Casimir bounds for Mn₁₆ as a truncated tetrahedron with capped hexagons

Sites 1, 2, 3, 4, 6, 7, 8, 9, 11, 12, 14, 16 are Mn³⁺ (s = 2); sites 5, 10, 13, 15 are Mn⁴⁺ (s = 3/2). H = Σ J Sᵢ·Sⱼ over 42 bonds (model values, cm⁻¹):
J = 30 on the path 12–13–…–16, 1–5, 1–13, 2–10, 2–13, 3–5, 3–10, 4–5, 4–10, 5–6, 5–7, 5–8, 6–13, 7–15, 8–15, 9–10, 9–15, 10–11, 10–12, 11–15, 13–16
J = 4 on 1–2, 1–3, 1–6, 2–3, 2–12, 3–4, 4–8, 4–9, 6–7, 6–14, 7–8, 7–14, 8–9, 9–11, 11–12, 11–16, 12–16, 14–16
Bound E₀, the lowest of its 6.2×10¹⁰ energies, by splitting H into solvable pieces.

Bounds, including those in the coupled state's steps, are rounded outwards (lower ones down, upper ones up). Gaps, the slack and its shares come from the printed numbers.

If H is a sum of pieces, E₀ is at least the sum of their lowest eigenvalues. S(A) sums the spins on the sites A, so S(A)² = Σ s(s+1) + 2Σ Sᵢ·Sⱼ. Two such spins of sizes a and b, coupled to c (written a ⊗ b → c), have S(A)·S(B) = [c(c+1) − a(a+1) − b(b+1)]/2. Images are under the 24 symmetries generated by (2 3)(4 12)(5 13)(7 14)(8 16)(9 11), (1 2)(5 10)(6 12)(7 11)(8 9)(14 16) and (1 4 7)(2 9 14)(3 8 6)(10 15 13)(11 16 12).

Minimizing each bond, E₀ ≥ −18×4×2×(2 + 1) − 24×30×(3/2)×(2 + 1) = −3672. That would need S₅·S(1,3,4,6,7,8) = −6×4.5 = −27, below its minimum −19.5.

A star is a site with some of its neighbours. A linear program shares the couplings among stars:
  28 S₅·S(1,3,4,6,7,8) ≥ −28×(3/2)×(12 + 1) = −546 [4 images]
  2 S₁·S(2,3,5,6,13) ≥ −2×2×(9 + 1) = −40 [12 images]
Pairs in several pieces get their full J: 2×2 = 4 on 1–2, 1–6; 28 + 2 = 30 on 1–5 (and pairs equivalent by symmetry). So E₀ ≥ −4×546 − 12×40 = −2664. No weights do better: ⟨Sᵢ·Sⱼ⟩ = −4 on 1–2; −3.25 on 1–5; −5.5 on 1–6 (and images) obeys all such inequalities at this energy. But it makes S(1,5,6)² = 15.75 + 2×(−2×3.25 − 5.5) = −8.25, below its minimum 0.75.

Adding triangles:
  24 S₅·S(1,3,4,6,7,8) ≥ −24×(3/2)×(12 + 1) = −468 [4 images]
  2 S(1,2,13)² ≥ 2×(1/2)×(3/2) = 1.5 [12 images]
  S(1,5,6)² ≥ (1/2)×(3/2) = 0.75 [12 images]
Pairs in several pieces get their full J: 24 + 4 + 2 = 30 on 1–5; 2×2 = 4 on 1–6 (and pairs equivalent by symmetry). Subtract the squares' s(s+1) terms, 36×3.75 + 72×6 = 567. So E₀ ≥ −4×468 + 12×1.5 + 12×0.75 − 567 = −2412. Bicliques such as S(1,2)·S(3,13) gain nothing.

S(A)², S(B)² and S(A)·S(B) commute, so mixed pieces are solvable too, bonded or not:
  30 S₅·S(1,3,4,6,7,8) + 1.5 S(1,3,4,6,7,8)² is least at 3/2 ⊗ 12 → 21/2: 30×(−19.5) + 1.5×156 = −351 [4 images]
  −S(1,2)·S(6,14) + 0.25 S(1,2)² + 0.25 S(6,14)² is least at 4 ⊗ 4 → 8: −16 + 0.25×20 + 0.25×20 = −6 [12 images]
  −2 S₁·S₄ ≥ −2×2×2 = −8 [24 images]
  −2 S₁·S₈ ≥ −2×2×2 = −8 [12 images]
Pairs in several pieces get their full J: 3 + 2×0.5 = 4 on 1–2; 3 − 1 − 2 = 0 on 1–4, 1–8; 2×3 − 2×1 = 4 on 1–6 (and pairs equivalent by symmetry). Subtract the squares' s(s+1) terms, 48×6 = 288. So E₀ ≥ −4×351 − 12×6 − 24×8 − 12×8 − 288 = −2052.

Any state's mean energy bounds E₀ from above. A collinear state with 5, 10, 13, 15 down frustrates 18 bonds and gives −24×90 + 18×16 = −1872. In a coupled state Sᵢ acts as gᵢS(A) (projection theorem), with g = 1 at first. Joining A to B adds the energy K times the product S(A)·S(B), where K = Σ J gᵢgⱼ over the bonds between them:
  Align S(1,2,6,12,14,16) to 12: g = 1/6, inner bonds 6×4×4 = 96.
  Align S(3,4,7,8) to 8: g = 1/4, inner bonds 3×4×4 = 48.
  Align S(9,11) to 4: g = 1/2, inner bonds 4×4 = 16.
  Align S(10,15) to 3: g = 1/2.
  S(1,2,6,12,14,16) with S₁₃, 12 ⊗ 3/2 → 21/2: product (120.75 − 156 − 3.75)/2 = −19.5, K = 6×30×(1/6) = 30, energy −585; g scales by (156 − 19.5)/120.75 = 26/23 and −3/23.
  S(1,2,6,12,13,14,16) with S(3,4,7,8), 21/2 ⊗ 8 → 37/2: product (360.75 − 120.75 − 72)/2 = 84, K = 4×4×(13/69)×(1/4) = 52/69, energy 1456/23; g scales by (120.75 + 84)/360.75 = 21/37 and 16/37.
  S(1,2,3,4,6,7,8,12,13,14,16) with S₅, 37/2 ⊗ 3/2 → 17: product (306 − 360.75 − 3.75)/2 = −29.25, K = 2×30×(91/851) + 4×30×(4/37) = 16500/851, energy < −567.126; g scales by (360.75 − 29.25)/306 = 13/12 and −1/12.
  S(1…8,12,13,14,16) with S(9,11), 17 ⊗ 4 → 21: product (462 − 306 − 20)/2 = 68, K = 2×4×(13/111)×(1/2) + 2×4×(1183/10212)×(1/2) = 793/851, energy 53924/851; g scales by (306 + 68)/462 = 17/21 and 4/21.
  S(1…9,11,12,13,14,16) with S(10,15), 21 ⊗ 3 → 18: product (342 − 462 − 12)/2 = −66, K = 4×30×(2873/30636)×(1/2) + 4×30×(221/2331)×(1/2) + 4×30×(2/21)×(1/2) > 17.02954, energy < −1123.949.
So E₀ ≤ 96 + 48 + 16 − 585 + 1456/23 − 567.126 + 53924/851 − 1123.949 < −1989.4, with S = 18.

method | certified E₀ | relative gap to −2042.21
42 bonds | ≥ −3672.0 | 80%
+ 540 stars | ≥ −2664.0 | 30%
+ 28 triangles | ≥ −2412.0 | 18%
+ 42 bicliques | ≥ −2412.0 | 18%
52 pieces as above | ≥ −2052.0 | 0.48%
SDP, ⟨O†O⟩ ≥ 0 for O linear in the spins (9 moments, <0.1 s) | ≥ −2983.3 | 46%
SDP, O quadratic (357 moments, 0.6 s) | ≥ −2043.01 | 0.039%
collinear | ≤ −1872.0 | 8.3%
coupled | ≤ −1989.4 | 2.6%
matrix-product state (80 multiplets kept, S = 18, 4 s) | ≤ −2042.21 | 0

Uncertified ⟨Sᵢ·Sⱼ⟩, averaged over images, in the matrix-product state (coupled state in brackets): 3.93 (3.97) on 1–2, −3.23 (−3.16) on 1–5, 4.00 (4.00) on 1–6. The last split's slack, −2042.21 + 2052 = 9.79, divides among its pieces by how far their means in that state (from unrounded correlations) exceed their minima:
piece | mean | minimum | share with images
30 S₅·S(1,3,4,6,7,8) + 1.5 S(1,3,4,6,7,8)² | −350.10 | −351 | 37%
−2 S₁·S₄ | −7.869 | −8 | 32%
−S(1,2)·S(6,14) + 0.25 S(1,2)² + 0.25 S(6,14)² | −5.873 | −6 | 16%
−2 S₁·S₈ | −7.874 | −8 | 15%